Confining the equilibrium size of ¹Ag in two electrons on four charges 1/2 (60° rhombus)

Two electrons move in the continuum around fixed point charges: X(1), X(2), X(3) and X(4) go round a rhombus of side R, whose angle at X(1) is 60°. In atomic units Ĥ = h₁ + h₂ + 1/r₁₂ + C/R, with h = −∇²/2 − (1/2)/r_X(1) − (1/2)/r_X(2) − (1/2)/r_X(3) − (1/2)/r_X(4). Here C/R is the centres' exact repulsion, so C is 5·(1/4)/1 + (1/4)/1.732 ≈ 1.394. The point group is D2h, with X(1) at (0.87, 0, 0)R, X(2) at (0, 0.50, 0)R, X(3) at (−0.87, 0, 0)R and X(4) at (0, −0.50, 0)R. E(R) is the lowest level in ¹Ag (totally symmetric). Where is its minimum, with the shape held fixed?

Bounds are rounded outwards (lower ones down, upper ones up), C is rounded down in the bound for small R, and each chord's constant term comes from its rounded slope. Gaps and percentages come from the printed numbers, and the gaps are rounded up.

At each size, h is replaced by certified lower bounds on its levels, and 1/r₁₂ by the smaller (Q r₁₂ Q)⁻¹ on a set Q of orbital pairs. That is Bazley's lower bound on E, and it also gives a ρ below the next level. A normalized ψ of K correlated Gaussians gives the upper bound λ, with residual r = (Ĥ − λ)ψ. For a shift c that makes Ĥ + c positive, (Ĥ − E)(Ĥ − ρ)/(Ĥ + c) ≥ 0. This weighted form of Temple's inequality puts E within the gap μ(ρ + c)/(ρ − λ) of λ, for a certified μ ≥ ⟨r|(Ĥ + c)⁻¹|r⟩, rounded up far enough to cover the rounding of λ. An uncertified scan with a small basis locates the well and guides the choice of sizes. At R = 1.85, where ρ = −0.312 and c = 1.857:

K | λ | weighted gap
8 | −0.5829 | 0.00429·1.545/0.2709 ≤ 0.0245
16 | −0.58451 | 0.000882·1.545/0.27251 ≤ 0.00501
32 | −0.584816 | 0.000122·1.545/0.272816 ≤ 0.000691
64 | −0.5848588 | 1.24×10⁻⁵·1.545/0.2728588 ≤ 0.0000703
128 | −0.58486278 | 1.38×10⁻⁶·1.545/0.27286278 ≤ 0.00000782
256 | −0.58486321 | 1.91×10⁻⁷·1.545/0.27286321 ≤ 0.00000109

The well's lowest upper bound is U = −0.58486321, at R = 1.85. Other sizes, each with its own c, can do with fewer Gaussians where they lie well above that:

R | Bazley | ρ | K | λ | weighted gap | best lower bound L | seconds
0.9 | −0.3746 | 0.077 | 8 | −0.3525 | 0.00488·2.768/0.4295 ≤ 0.0315 | −0.3746 | 5.2
1.5 | −0.5865 | −0.252 | 32 | −0.570580 | 0.000107·1.789/0.318580 ≤ 0.000601 | −0.571181 | 6.8
1.76 | −0.5970 | −0.300 | 64 | −0.5841648 | 1.22×10⁻⁵·1.618/0.2841648 ≤ 0.0000695 | −0.5842343 | 12
1.827 | −0.5966 | −0.309 | 256 | −0.58482908 | 1.91×10⁻⁷·1.558/0.27582908 ≤ 0.00000108 | −0.58483016 | 110
1.8415 | −0.5968 | −0.311 | 256 | −0.58486125 | 1.81×10⁻⁷·1.562/0.27386125 ≤ 0.00000104 | −0.58486229 | 130
1.85 | −0.5967 | −0.312 | 256 | −0.58486321 | 1.91×10⁻⁷·1.545/0.27286321 ≤ 0.00000109 | −0.58486430 | 140
1.853 | −0.5966 | −0.312 | 256 | −0.58486099 | 1.89×10⁻⁷·1.546/0.27286099 ≤ 0.00000108 | −0.58486207 | 120
1.868 | −0.5965 | −0.313 | 256 | −0.584827623 | 1.53×10⁻⁷·1.551/0.271827623 ≤ 0.000000873 | −0.584828496 | 130
1.94 | −0.5953 | −0.322 | 64 | −0.5841849 | 1.24×10⁻⁵·1.51/0.2621849 ≤ 0.0000715 | −0.5842564 | 13
2.3 | −0.5811 | −0.344 | 32 | −0.572721 | 0.000129·1.34/0.228721 ≤ 0.000756 | −0.573477 | 7.9
4.5 | −0.4587 | −0.370 | 8 | −0.4542 | 0.00522·0.701/0.0842 ≤ 0.0435 | −0.4587 | 5.4
9.5 | −0.3284 | −0.315 | 8 | −0.3243 | 0.00670·0.679/0.0093 ≤ 0.4892 | −0.3284 | 5.5
20 | −0.2838 | −0.284 | 8 | −0.2804 | no bound | −0.2838 | 5.1

Scaling lengths by R turns R²Ĥ into a kinetic energy plus R times a fixed potential, so R²E is concave and lies above its chords. Between sizes a and b, R²(E − U) is therefore at least its own chord less |U|(R − a)(b − R). Give each size with L > U the reach w = R√((L − U)/|U|), rounded down. By Cauchy–Schwarz, E stays above U between two sizes whose reaches add up to more than the step between them:

R | L − U | w | w + next w, against the step
0.9 | 0.21026321 | 0.539 | 0.768 > 0.6
1.5 | 0.01368221 | 0.229 | 0.2867 > 0.26
1.76 | 0.00062891 | 0.0577 | 0.0714 > 0.067
1.827 | 0.00003305 | 0.0137 | 0.016 > 0.0145
1.8415 | 0.00000092 | 0.0023 | —
1.85 | −0.00000109 | no reach | —
1.853 | 0.00000114 | 0.00258 | 0.01688 > 0.015
1.868 | 0.000034714 | 0.0143 | 0.0767 > 0.072
1.94 | 0.00060681 | 0.0624 | 0.3824 > 0.36
2.3 | 0.01138621 | 0.32 | 2.41 > 2.2
4.5 | 0.12616321 | 2.09 | 8.38 > 5
9.5 | 0.25646321 | 6.29 | 20.59 > 10.5
20 | 0.30106321 | 14.3 | —

For small R, uniting the centres and dropping the electrons' repulsion (1s², charge 2) gives E ≥ −4 + 1.3943/R, which is at least −0.52 up to R = 0.4. Its reach there is 0.133, and 0.672 > 0.5 joins it to R = 0.9. For large R, the lowest level of h is above −0.2006 at R = 20 and never falls on stretching (Lieb and Simon), so from there on E ≥ −0.4012 > U. Over all R, then, E is lowest between R = 1.8415 and 1.853 (±0.31%). The chords there, rounded down to R²E ≥ 1.99398460 − 2.15982847R and 2.00022228 − 2.16320019R, keep E above −0.5848665 and −0.5848644, so that minimum is in [−0.5848665, −0.58486321]. The minimum is between 0.33486321 and 0.3348665 below separated centres with one 1s electron on a charge 1/2 and one 1s electron on another charge 1/2 (−1/8 − 1/8 = −0.25), a depth known to ±0.00049%. Other ways of breaking up, or of changing shape, may lie lower. Bazley's bounds alone first exceed U at R = 0.9 and 2.3, going outwards.